Entropy of a four-state model with exclusions up to second neighbours on the square lattice

Each site of the infinite square lattice is in one of the states a, b, c, d. Nearest neighbours may not form the pairs cd or dd, and diagonal neighbours may not form the pairs ac, bb, bc, bd or cc, in either order. All allowed configurations have weight 1. Bound κ = lim Z^(1/N), where Z sums these weights on a rectangle of N sites with free boundaries. The entropy per site is ln κ.

Bounds are rounded outwards (lower ones down, upper ones up), and the gaps between them come from the printed numbers.

Let λₙ and μₙ be the growth factors of Z per row on an open strip and on a cylinder, with rows of n sites. Building Z column by column instead uses a matrix S that is symmetric, because the weights are mirror symmetric. Rayleigh's principle for S, with half of a strip as trial vector, gives κ^(n−m) ≥ λₙ/λₘ for odd m < n, and tr Sⁿ gives κⁿ ≤ μₙ for even n (Calkin–Wilf).

Each growth factor is the top eigenvalue of a transfer matrix T. Rows equivalent under spatial symmetry form one class, as do those joined by a slash, which continue alike. Entry (i, j) sums the weights of all rows of class j that can follow one of class i. Rows that are forbidden, or that nothing can follow, are left out.

Strip of 1, on a/b, c, d: T = [2 1 1; 2 1 0; 2 0 0] has the characteristic factor x² − 4x + 2, so λ₁ = 2 + √2 ≈ 3.4142.
Strip of 2, on aa, ab, ac, ad, bb, bc, bd: T = [1 2 0 2 1 0 2; 1 1 0 1 0 0 0; 0 0 0 1 0 0 1; 1 1 1 1 0 1 1; 1 0 0 0 0 0 0; 0 0 0 1 0 0 0; 1 0 1 1 0 0 0] maps (53, 26, 13, 36, 12, 8, 23) to (235, 115, 59, 159, 53, 36, 102), so 159/36 ≤ λ₂ ≤ 59/13. Numerically, λ₂ ≈ 4.4320. Closing it changes nothing, so μ₂ = λ₂.
Strip of 3, on aaa, aab/bab, aac/cac/cad, aad, aba, abb/bbb/bbd, abc/cbc/cbd, abd, aca, acb/bcb, ada, adb/bdb, bad, dad, dbd: T = [1 3 0 2 1 5 0 2 0 0 1 3 2 1 1; 1 3 0 2 0 0 0 0 0 0 0 0 2 1 0; 0 0 0 0 0 0 0 0 0 0 1 3 0 0 0; 1 3 0 1 0 0 0 0 0 0 1 3 1 0 0; 1 0 0 0 1 0 0 0 0 0 1 0 0 0 0; 1 0 0 0 0 0 0 0 0 0 0 0 0 0 0; 0 0 0 0 0 0 0 0 0 0 1 0 0 0 0; 1 0 0 0 0 0 0 0 0 0 1 0 0 0 0; 0 0 0 0 0 0 0 0 0 0 0 0 0 1 1; 0 0 0 0 0 0 0 0 0 0 0 0 0 1 0; 1 0 5 2 1 0 5 2 0 0 0 0 0 1 1; 1 0 5 2 0 0 0 0 0 0 0 0 0 1 0; 1 3 0 1 0 0 0 0 0 0 0 0 1 0 0; 1 3 0 0 0 0 0 0 1 3 1 3 0 0 0; 1 0 0 0 0 0 0 0 1 0 1 0 0 0 0] maps (142, 91, 30, 95, 28, 16, 9, 25, 12, 9, 80, 63, 64, 81, 26) to (1267, 814, 269, 843, 250, 142, 80, 222, 107, 81, 712, 563, 574, 723, 234), so 843/95 ≤ λ₃ ≤ 234/26. Numerically, λ₃ ≈ 8.9250.
Cylinder of 3, on aaa, aab, aad, abb/bbb/bbd, abd: T = [1 3 3 7 6; 1 1 1 0 0; 1 1 2 0 2; 1 0 0 0 0; 1 0 1 0 0] maps (24, 7, 11, 4, 6) to (142, 42, 65, 24, 35), so 35/6 ≤ μ₃ ≤ 24/4. Numerically, μ₃ ≈ 5.9177.
Cylinder of 4, on aaaa, aaab/abab, aaac/acac/acad, aaad, aabb/abbb/abbd/bbbb/bbbd, aabc/abcb/acbc/acbd/bcbc/bcbd, aabd/abdb, abad, adad, adbd/bdbd: T = [1 6 0 4 21 0 12 4 2 6; 1 3 0 2 0 0 0 2 1 0; 0 0 0 0 0 0 0 0 1 3; 1 3 0 3 0 0 6 1 1 3; 1 0 0 0 0 0 0 0 0 0; 0 0 0 0 0 0 0 0 1 0; 1 0 0 2 0 0 0 0 1 0; 1 3 0 1 0 0 0 1 0 0; 1 3 5 2 0 15 6 0 1 3; 1 0 5 2 0 0 0 0 1 0] maps (187, 59, 19, 92, 15, 8, 38, 40, 99, 46) to (2314, 727, 237, 1145, 187, 99, 470, 496, 1228, 565), so 565/46 ≤ μ₄ ≤ 237/19. Numerically, μ₄ ≈ 12.385.

Each eigenvalue lies between a Rayleigh quotient and the largest ratio (Tv)ᵢ/vᵢ of a positive vector (Collatz–Wielandt), and what follows uses those enclosures unrounded, or the exact values. The table takes the best m, and gives the least gap so far in ln κ over the entropy, Δ ≈ 0.611 per site. The time at n = 5 includes finding μ₅.
n | m | κ ≥ | κ ≤ | gap/Δ | time
2 | 1 | 1.2981 | 2.1053 | 79% | <0.01 s
3 | 1 | 1.6168 | – | 43% | <0.01 s
4 | 3 | 1.7600 | 1.8760 | 10% | <0.01 s
5 | 3 | 1.8222 | – | 4.8% | 0.01 s
6 | 3 | 1.8207 | 1.8494 | 2.4% | 0.04 s
7 | 5 | 1.8366 | – | 1.1% | 0.04 s
8 | 5 | 1.8359 | 1.8442 | 0.68% | 2 s
9 | 7 | 1.8404 | – | 0.34% | 1 s

Parity matters here: λ₃/λ₂ = 2.014 exceeds κ and μ₃^(1/3) = 1.809 is below κ. The trial vector may also weight the states a, b, c, d along each side of the strip: (3, 1, 0, 2) lifts √(λ₃/λ₁) from 1.6168 to 1.8262, and (4, 2, 1, 3) lifts √(λ₅/λ₃) from 1.8222 to 1.8411.

Altogether 1.8411 ≤ κ ≤ 1.8442, so 0.6103 ≤ ln κ ≤ 0.6121. With activities exp(∓0.2) for state a, μ₈ gives κ ≤ 1.6198 and κ ≤ 2.1164. By convexity, with κ ≥ 1.8411, its share ρ of the sites obeys 0.640 ≤ ρ ≤ 0.697.